A moment bootstrap for the attractive Hubbard model on the ladder with unequal legs at n = 1

Spin-½ electrons move on an infinite one-dimensional lattice with sites A and B in each cell. Each cell's bonds, with the far end's cell offset in brackets, are of three types:
  α (one leg): A–A(1), with t = 1
  β (the other leg): B–B(1), with t = 0.8
  γ (rungs): A–B, with t = 0.25
Each site has three bonds.

  H = −Σ_bonds t T_ij + Σ_sites (U/2) q_i²,

with T_ij = Σ_σ (c†_iσ c_jσ + h.c.) and q_i = n_i − 1. Here U = −8. There is n = 1 electron per site, and e is the ground-state energy per site. Which families of operators raise the lower bound on e most?

Bounds on e are rounded outwards (lower ones down, upper ones up), and a tiny safety margin can shift even round values. Gaps and percentages come from the rounded bounds.

For any operators O_a, the matrix ⟨O_a† O_b⟩ is positive semidefinite. The expectation values (moments) of a ground state averaged over the symmetries of H, particle–hole included, obey this. So the least energy of all symmetric moments that do, and that have the given density, is a lower bound, which a sum of squares certifies. Sites are named by position, so B1 is site B of cell 1. The equations of motion
  [c↑(A1), H] = −[c↑(A0) + c↑(A2)] − 8(n↓(A1) − ½) c↑(A1) − 0.25 c↑(B1),
  [c↑(B1), H] = −0.8 [c↑(B0) + c↑(B2)] − 0.25 c↑(A1) − 8(n↓(B1) − ½) c↑(B1)
suggest which O to try.

Positive density matrices on single bonds, kept throughout, give e ≥ −4.86401. At that optimum the amplitudes g = ⟨c†_i↑ c_j↑⟩ around site A have Σg² = 3 × 0.358² ≈ 0.384, above Pauli's limit ⟨n↑⟩(1 − ⟨n↑⟩) = 0.500 × 0.500 ≈ 0.250. Operators are taken from windows: those of radius 0 to 3, counted in bonds, around the sites B0 B1 hold 2, 6, 10 and 14 sites. Taking as O every c_i and c†_i in the largest window gives −4.75172. That optimum has Σg² = 2 × 0.2778² + 0.1819² ≈ 0.187. The site is empty, spin up, spin down or doubly occupied with probabilities 0.458, 0.042, 0.042 and 0.458, for which Cauchy–Schwarz allows 0.042(√0.458 + √0.458)² ≈ 0.077, so no state has these moments. Adding b_iσ = (2n_i,−σ − 1)c_iσ gives −4.37119. With windows of radius 0, 1, 2 and 3 this bound is −4.86401, −4.56405, −4.37658 and −4.37119.

Upper bounds come from trial states. Uncorrelated sites, filled at random so as to minimize just the on-site terms, have energy −4. A Hartree–Fock state in a doubled cell (densities that differ by up to 1.92 on equivalent sites) gives e ≤ −4.20932. Matrix-product states of bond dimension 16, 40 and 100 give e ≤ −4.26286, −4.27222 and −4.27415. A gap is the distance from a lower bound to −4.27415, relative to the energy −4 + 4.27415 = 0.27415 gained over the uncorrelated sites.

Each round now tries every remaining family and keeps the best. One-site operators fill the window of radius 2, and the others that of radius 1, which has 6 bonds. Here a pair i, j is a bond; a triple i, j, k is any three connected sites; l is two bonds from i; S is the spin. Adjoints and all spin components are included. The 4-site ρ is the density matrix of the sites A0 B0 A1 B1. A ground state also has ⟨[H, O]⟩ = 0, which is tried for number-conserving O of low degree whose equation needs no new moments. Each entry is the rise of the rounded lower bound, in percent of the distance 0.09704 from −4.37119 to the upper bound, and 0 stands for anything under 0.05.
family | new moments at first | round 1 | round 2 | round 3 | round 4 | round 5 | round 6
{n_i, n_i², S_i, c†_i c_j} | 72 | 0 | 0 | 1.2 | 1.5 | 0 | 0
{c_i c_i, c_i c_j} | 26 | 0 | 0 | 1.2 | 2.0 | 0.4 | 0
q_i c_j | 56 | 11.6 | 9.1 | 3.8 | 7.2 | kept | kept
S_i c_j | 65 | 18.7 | kept | kept | kept | kept | kept
c†_i c_j c_j | 54 | 10.7 | 8.4 | 4.0 | kept | kept | kept
S_i S_j | 17 | 0 | 0 | 0 | 0 | 0 | 0
S_i b_j | 65 | 17.4 | 14.9 | kept | kept | kept | kept
c†_i c_j c_k | 321 | 1.9 | 6.4 | 0.3 | 0.9 | 4.1 | kept
c†_i c_l | 36 | 0 | 0 | 0 | 0 | 0.4 | 0
4-site ρ | 260 | 0 | 0.2 | 0.1 | 1.7 | 1.2 | 0.3
⟨[H, O]⟩ = 0 | 0 | 0 | 0.2 | 0.3 | 0.4 | 0.6 | 0.6
Once S_i c_j is in, the gain from c†_i c_j c_k grows from 1.9% to 6.4%. Most of what c†_i c_j c_k offered in round 2 is also supplied by S_i b_j.

In the ladder each row adds to those above it. The last columns are some uncertified means at one optimum. Sums and limits use their unrounded values.
added | moments | largest matrix | seconds for this solve alone | lower bound | gap | q_i² on A | q_i² on B | T_ij on α | T_ij on β | T_ij on γ | Σg² | its Cauchy–Schwarz limit
bonds only | 20 | 4 | <0.1 | −4.86401 | 215% | 0.849 | 0.849 | 1.432 | 1.432 | 1.432 | 0.384 | 0.128
c_i | 28 | 14 | <0.1 | −4.75172 | 174% | 0.916 | 0.921 | 1.111 | 1.081 | 0.728 | 0.187 | 0.077
b_i | 47 | 28 | <0.1 | −4.37119 | 35% | 0.916 | 0.939 | 0.761 | 0.652 | 0.160 | 0.074 | 0.077
S_i c_j | 112 | 40 | <0.1 | −4.35300 | 29% | 0.917 | 0.940 | 0.750 | 0.612 | 0.152 | 0.072 | 0.076
S_i b_j | 197 | 52 | 0.1 | −4.33858 | 24% | 0.919 | 0.939 | 0.736 | 0.590 | 0.144 | 0.069 | 0.074
c†_i c_j c_j | 284 | 64 | 0.1 | −4.33469 | 22% | 0.918 | 0.940 | 0.732 | 0.587 | 0.146 | 0.068 | 0.075
q_i c_j | 379 | 76 | 0.2 | −4.32768 | 20% | 0.919 | 0.943 | 0.720 | 0.577 | 0.116 | 0.066 | 0.075
c†_i c_j c_k | 822 | 124 | 0.8 | −4.32367 | 18% | 0.919 | 0.944 | 0.720 | 0.564 | 0.097 | 0.065 | 0.075
⟨[H, O]⟩ = 0 | 822 | 124 | 0.9 | −4.32308 | 18% | 0.915 | 0.943 | 0.734 | 0.570 | 0.087 | 0.068 | 0.077
all the others at once | 1049 | 124 | 2 | −4.32288 | 18% | 0.916 | 0.943 | 0.734 | 0.570 | 0.082 | 0.068 | 0.077
A spin with three neighbours has Σ_j S_i·S_j ≥ −1.25. In the row 'c_i', site A holds a spin with probability 0.084, which allows −0.105, yet the sum is −0.167. The later rows respect this to 0.01 at that site.

From the bound −4.32308 after round 6, leaving out c_i costs 0.11400; b_i costs 0.11385; q_i c_j costs 0.00927; S_i c_j costs 0.00922; c†_i c_j c_j costs 0.00714; c†_i c_j c_k costs 0.00402; S_i b_j costs 0.00060; ⟨[H, O]⟩ = 0 costs 0.00059.

The gap 0.04873 of the best bound splits among the terms of H by the difference of their uncertified means:
term | coefficient per site | mean in the bound | in the best trial state | part of the gap
q_i² on A | −2 | 0.9156 | 0.9262 | −0.021
q_i² on B | −2 | 0.9433 | 0.9498 | −0.013
T_ij on α bonds | −0.5 | 0.7336 | 0.6176 | 0.058
T_ij on β bonds | −0.4 | 0.5699 | 0.5118 | 0.023
T_ij on γ bonds | −0.125 | 0.0825 | 0.0702 | 0.002

Result: −4.32288 ≤ e ≤ −4.27415, a gap of 18%. The best mean-field energy found, −4.20932, is too high by 0.06483 to 0.11356.